Electron capture from Li²⁺ (n = 2) into Cl¹⁶⁺ (n = 9)

An electron in ℝ³ has H = −½Δ − 17/r_A − 3/r_B in atomic units, with A and B fixed R apart. In ξ = (r_A+r_B)/R and η = (r_B−r_A)/R, the level 9lπ of ClLi¹⁹⁺ has axial angular momentum m = 1, no node in ξ and 7 nodes in η, and 10mπ has one more in η (the names are those of the united atom). How close do their energies E come for 15 ≤ R ≤ 25?

Bounds are rounded outwards (lower ones down, upper ones up). Percentages and the tables' bounds on the gap come from the printed numbers.

A's n = 9 parabolic state with n₁ = 0, n₂ = 7 has E ≈ −289/162 − 3/R − 567/(34R²) − 89.97/R³, and B's n = 2 state with n₂ = 0 has E ≈ −9/8 − 17/R + 34/(3R³). To order 1/R these uncertified curves meet at 14/(427/648) = 21.2, and with all their terms at 19.5. Their combinations have 7 + 0 = 7 or 8 nodes in η.

With E = −2p²/R², 2r_Ar_B(H−E) is the sum of X = −∂(ξ²−1)∂ + 1/(ξ²−1) + p²(ξ²−1) − 20Rξ on ξ > 1 and Y = −∂(1−η²)∂ + 1/(1−η²) + p²(1−η²) − 14Rη on |η| < 1. Both levels use X's lowest eigenvalue α, with Y's eighth or ninth β. Those never coincide, so 9lπ and 10mπ can't cross. As α + β grows with p and vanishes at a level, the level is above a trial energy exactly when α + β > 0 there. On Laguerre and Legendre series, X and Y are diagonal plus a sum of squares. Dropping the squares beyond a cut gives exact floors under α and β, and zeroing the coefficients beyond it gives ceilings.
At R = 19.4381 and p = 19.4381, 9lπ has α ≤ −331.2786 and β ≤ 331.2775, so α + β ≤ −0.0011, and 10mπ has α ≥ −331.2787 and β ≥ 331.2797, so α + β ≥ 0.001. In Y, 377.8(1−η²) − 272.1η crests at η = −0.36 with the value 426.8, 95.5 above 9lπ's β ≈ 331.3, so the electron has to tunnel from B to A.

At 19.4381, cuts at N Laguerre and L Legendre terms give:
N | L | 9lπ | 10mπ | apart by at least | time
2 | 20 | [−4.31, −1.99] | [−3.14, −1.80] | overlap | 20 ms
2 | 23 | [−2.26, −1.99] | [−2.12, −1.94] | overlap | 20 ms
3 | 26 | [−2.023, −1.999] | [−2.001, −1.994] | overlap | 20 ms
3 | 29 | [−2.00077, −1.99997] | [−2.00075, −1.99987] | overlap | 30 ms
4 | 32 | [−2.0000197, −2.0000134] | [−1.9999934, −1.9999870] | 0.00002 | 30 ms
5 | 35 | [−2.0000141, −2.0000140] | [−1.9999878, −1.9999876] | 0.0000262 | 30 ms

From 15 to 25 the two trade places. The last column has each one's probability (uncertified) of being on B's side of the crest in Y's potential.
R | 9lπ | 10mπ | gap ≤ | on B
15 | [−2.27, −2.26] | [−2.11, −2.10] | 0.17 | >0.99, <0.01
19.436 | [−2.000099, −2.000098] | [−2.000031, −2.000030] | 6.9×10⁻⁵ | 0.96, 0.04
19.4375 | [−2.000036, −2.000035] | [−2.000003, −2.000002] | 3.4×10⁻⁵ | 0.79, 0.21
19.4381 | [−2.00001406, −2.00001405] | [−1.99998769, −1.99998768] | 2.64×10⁻⁵ | 0.52, 0.48
19.439 | [−1.999992, −1.999991] | [−1.999956, −1.999955] | 3.7×10⁻⁵ | 0.15, 0.85
19.44 | [−1.999974, −1.999973] | [−1.999913, −1.999912] | 6.2×10⁻⁵ | 0.05, 0.95
25 | [−1.94, −1.93] | [−1.81, −1.80] | 0.14 | <0.01, >0.99

A table says nothing between its rows, but the product RE falls as R grows, by the virial theorem. So on a stretch [x, y] the gap is at least (y × 10mπ's floor at y − x × 9lπ's ceiling at x)/y. For instance,
on [23.5, 25], (23.5×1.95 − 25×1.81)/25 ≥ 0.0230;
on [22.4, 23.5], (22.4×1.96 − 23.5×1.85)/23.5 ≥ 0.0182;
on [21.6, 22.4], (21.6×1.97 − 22.4×1.885)/22.4 ≥ 0.0146;
on [19.43815, 19.43827], (19.43815×2.000012 − 19.43827×1.999983)/19.43827 ≥ 1.66×10⁻⁵;
on [19.43803, 19.43815], (19.43803×2.000016 − 19.43815×1.999987)/19.43815 ≥ 1.66×10⁻⁵;
on [19.4379, 19.43803], (19.4379×2.00002 − 19.43803×1.99999)/19.43803 ≥ 1.66×10⁻⁵;
on [15.6, 16.63], (15.6×2.216 − 16.63×2.056)/16.63 ≥ 0.0227;
on [15, 15.6], (15×2.26 − 15.6×2.09)/15.6 ≥ 0.0830.
68 stretches prove a gap of at least 1.50×10⁻⁵, 96 stretches (3.2 s) prove 2.40×10⁻⁵, and 171 stretches (5.8 s) prove 2.60×10⁻⁵. So the least gap is in [2.60×10⁻⁵, 2.64×10⁻⁵], which fixes it to 1.5%; its top end is 0.0023% of Li²⁺'s n = 2 binding energy.

The slopes of the two series differ by 14/R² − 33.4/R³ − 304/R⁴ = 0.0305 at R = 19.4. With that, Landau–Zener theory (no bound) gives even odds of capture in one passage at the radial speed π(2.64×10⁻⁵)²/(2 ln 2 × 0.0305) = 5.2×10⁻⁸.